Making a bootstrap see the offset charge of a Cooper-pair box with Josephson energy −3 cos φ − 3 cos 4φ

An island has H = 4(n − g)² + V in units of e²/2C, with V = −3 cos φ − 3 cos 4φ and offset charge g = 0.5. The phase has period 2π, and n = −i d/dφ counts Cooper pairs, with no cut-off. Bound the ground energy E₀.

Bounds, including those on the charging energy, ε and the shift, are rounded outwards (lower ones down, upper ones up). Gaps and percentages come from the printed numbers.

The charging energy is 4n² − 4n + 1. With u = exp(iφ), n − g has the same commutators as n, so squares alone can't prove more than the ground energy at g = 0. But charges are integers, which makes P = n(n − 1) nonnegative.

Subtracting
  0.5n(n − 1)
leaves the charging energy 3.5n² − 3.5n + 1, which is at least 0.125 for all real n. Its offset can only raise the energy, so E₀ ≥ 0.125 + min ε, where ε is the local energy of any exp F under 3.5n² + V. Take
  F = 0.55 cos φ + 0.05 cos 4φ
  ∂F = −0.55 sin φ − 0.2 sin 4φ
  ε = −0.599375 − 1.075 cos φ + 0.529375 cos 2φ − 0.385 cos 3φ − 0.2 cos 4φ + 0.385 cos 5φ + 0.07 cos 8φ
A sum of squares proves ε ≥ −1.59, so E₀ ≥ −1.465. On the charge states −1, 0, 1, 2,
  H = [9, −1.5, 0, 0; −1.5, 1, −1.5, 0; 0, −1.5, 1, −1.5; 0, 0, −1.5, 9],
and the vector (0.15, 1, 1, 0.15) gives E₀ ≤ −0.731.

Level L imposes ⟨O†O⟩ ≥ 0 on products of up to L of V's exponentials, or up to L − 1 and one charge, and ⟨O†PO⟩ ≥ 0 on products of up to L − 1. The duals are checked exactly. The gap is the distance to the best upper bound, relative to the shift E₀(g) − E₀(0) ≈ 0.200.

L | free moments | lower bound without P | with P | gap | seconds
1 | 10 | −1.86 | −1.85 | 5.2 | 0.02
2 | 32 | −1.017 | −0.835 | 0.10 | 0.05
3 | 56 | −1.014603 | −0.814535 | 3.4×10⁻⁴ | 0.3
4 | 80 | −1.01460202 | −0.81446769 | 2.0×10⁻⁷ | 0.9

A trial state with |n| ≤ 30 gives E₀ ≤ −0.81446765. At g = 0, the last bound without P and a similar trial state put E₀(0) in [−1.01460202, −1.01460201], so the shift lies in [0.20013432, 0.20013437]. At level 2 the heaviest term with P is about 2.1 O†PO, with O ≈ 1 − 0.2u − 0.2u⁻¹, rounded to tenths and without any smaller terms.

kept at level 3 (selected cases) | lower bound | part of the full gain
no P | −1.0147 | 0%
only ⟨P⟩ ≥ 0 | −0.9914 | 11.6%
⟨O†PO⟩ with up to one exponential | −0.8318 | 91.4%
everything | −0.8146 | 100%

The last optimum without P has ⟨n⟩ = g and ⟨n(n − 1)⟩ = −0.059, which no integer charge allows.

As the offset varies:

g | E₀, from level 3 and a trial state
0.1 | [−0.997875, −0.997821]
0.2 | [−0.95202, −0.95189]
0.3 | [−0.89072, −0.89053]
0.4 | [−0.836483, −0.836402]